Enclosing the natural occupation numbers of NCO

NCO is linear, in the order N–C–O along z. It has N–C = 1.23 Å and C–O = 1.18 Å. Ĥ is the Coulomb Hamiltonian of 9 electrons (12 more are frozen) in 9 orbitals: 1π⁴ 7σ² 2π³ of Hartree–Fock (ROHF) in cc-pVDZ, and the 4 virtual combinations closest to the STO-3G space. Its rounded integrals define a finite-basis problem, not the continuum one. Energies are in mEh, with totals counted from E(ROHF) = −167.133 Eh. The spin-averaged Fock levels are 1π −679/−641, 7σ −627 (87% on N), 2π −469/−265, 3π 272/294, 8σ 501 (54% on C) and 9σ 1244 (51% on C). Percentages are uncertified weights of orbitals on atoms and, below, of vectors in excitations i → a of the ROHF determinant (only the largest are listed).

ψ is the lowest of 2212 ²B₂ states (in C₂v), and n₁ ≥ … ≥ n₉ are the eigenvalues of its spin-summed one-electron density matrix. Given sharp floors L under its energy and β under the next level, bound them from the energies E and occupations of trial states φ: configuration interaction truncated by excitation rank. Bounds are rounded outwards. Widths are taken from the printed bounds; other table entries, intermediate steps and diagnostics use unrounded values.

As an exception, sums of occupations come from their rounded bounds. The margin (±) from Weyl's inequality is rounded up.

The second ²B₂ level (67% 1π → 2π), rounded down, is β = 75. A verified Cholesky factorization of Ĥ − β plus a rank-one term proves that only ψ lies below it (this step needs the whole matrix, and is not timed below). A converged Temple bound gives L ≈ −102.484. By Eckart, the angle between φ and ψ has sin²θ ≤ (E − L)/(β − L). Half of any orbital's occupation is a probability, sin²α, and no measurement separates two states by more than their angle, so α moves by at most θ. By min–max this holds for each n_k.

CISDT lies 2.4023 above L, so θ ≤ arcsin √(2.4023/177.484) ≈ 0.1167. Its n₆ = 0.0645 has α = 0.1806, so ψ's lies between 2 sin²(0.1806 − θ) and 2 sin²(0.1806 + θ), in [0.008, 0.172]. Its n₄ = 1.9436 has α = 1.4021, so ψ's lies between 2 sin²(1.4021 − θ) and 2 sin²(1.4021 + θ), in [1.841, 1.995]. Weyl's inequality with the trace distance gives only n₆ = 0.0645 ± 0.233, which does not even prove it positive. The last column divides by the uncertified true n₆ = 0.0687.
φ | dimension | ms to find φ | E − L | θ ≤ | true θ (uncertified) | n₄ of φ | of ψ | n₆ of φ | of ψ | width/n₆
ROHF | 1 | <0.1 | 102 | 0.864 | 0.34 | 2 | [0.845, 2] | 0 | [0, 1.155] | 17
CIS | 13 | 0.2 | 94.2 | 0.817 | 0.28 | 1.9833 | [0.758, 2] | 0.0164 | [0, 1.241] | 18
CISD | 118 | 0.8 | 9.58 | 0.235 | 0.081 | 1.9540 | [1.715, 2] | 0.0506 | [0, 0.296] | 4.3
CISDT | 538 | 16 | 2.40 | 0.117 | 0.032 | 1.9436 | [1.841, 1.995] | 0.0645 | [0.008, 0.172] | 2.4
CISDTQ | 1294 | 200 | 0.121 | 0.0261 | 0.0061 | 1.9402 | [1.921, 1.957] | 0.0684 | [0.050, 0.089] | 0.57
CISDTQ5 | 1924 | 640 | 0.00971 | 0.00740 | 0.0015 | 1.9400 | [1.934, 1.945] | 0.0686 | [0.063, 0.075] | 0.17
CISDTQ56 | 2171 | 1100 | 5.44×10⁻⁵ | 0.000554 | 9.5×10⁻⁵ | 1.9400 | [1.93957, 1.94034] | 0.0687 | [0.06825, 0.06907] | 0.012

With CISDTQ56's θ ≤ 0.000554:
occupation | φ's natural orbital | in φ | α | in ψ
n₁ | 100% 7σ | 1.98271 | 1.47769 | [1.98250, 1.98292]
n₂ | 98% 1π | 1.97833 | 1.46652 | [1.97810, 1.97856]
n₃ | 98% 2π | 1.95169 | 1.41475 | [1.95135, 1.95204]
n₄ | 97% 1π | 1.93996 | 1.39665 | [1.93957, 1.94034]
n₅ | 97% 2π | 1.00656 | 0.78868 | [1.0054, 1.0077]
n₆ | 100% 3π | 0.06866 | 0.18636 | [0.06825, 0.06907]
n₇ | 100% 3π | 0.05632 | 0.16861 | [0.05595, 0.05669]
n₈ | 90% 8σ | 0.01311 | 0.08104 | [0.01292, 0.01329]
n₉ | 90% 9σ | 0.00266 | 0.03645 | [0.00257, 0.00274]

The weak occupations, from n₆ on, add up to [0.1396, 0.1418], while 9 less the others gives [0.1384, 0.1431]. Between 0.02 and 1.98, a common rule for choosing active orbitals, lie n₂ to n₇, and provably no others. Lowering L by 0.1 would widen n₆ to [0.052, 0.087], by 1 to [0.024, 0.134] and by 10 to [0, 0.332].

Varying C–O, with new orbitals, CISDTQ56 gives:
C–O | E − L | β − L | θ ≤ | n₄ of φ | of ψ | n₆ of φ | of ψ
1.18 Å | 5.44×10⁻⁵ | 177 | 0.000554 | 1.9400 (1π) | [1.93957, 1.94034] | 0.0687 (3π) | [0.06825, 0.06907]
1.40 Å | 0.000140 | 116 | 0.00110 | 1.9101 (1π) | [1.9091, 1.9110] | 0.0799 (3π) | [0.0789, 0.0808]
1.60 Å | 0.000176 | 106 | 0.00129 | 1.9066 (1π) | [1.9055, 1.9077] | 0.0789 (3π) | [0.0778, 0.0799]
1.90 Å | 0.000139 | 101 | 0.00118 | 1.8059 (7σ) | [1.8044, 1.8073] | 0.1931 (8σ) | [0.1916, 0.1945]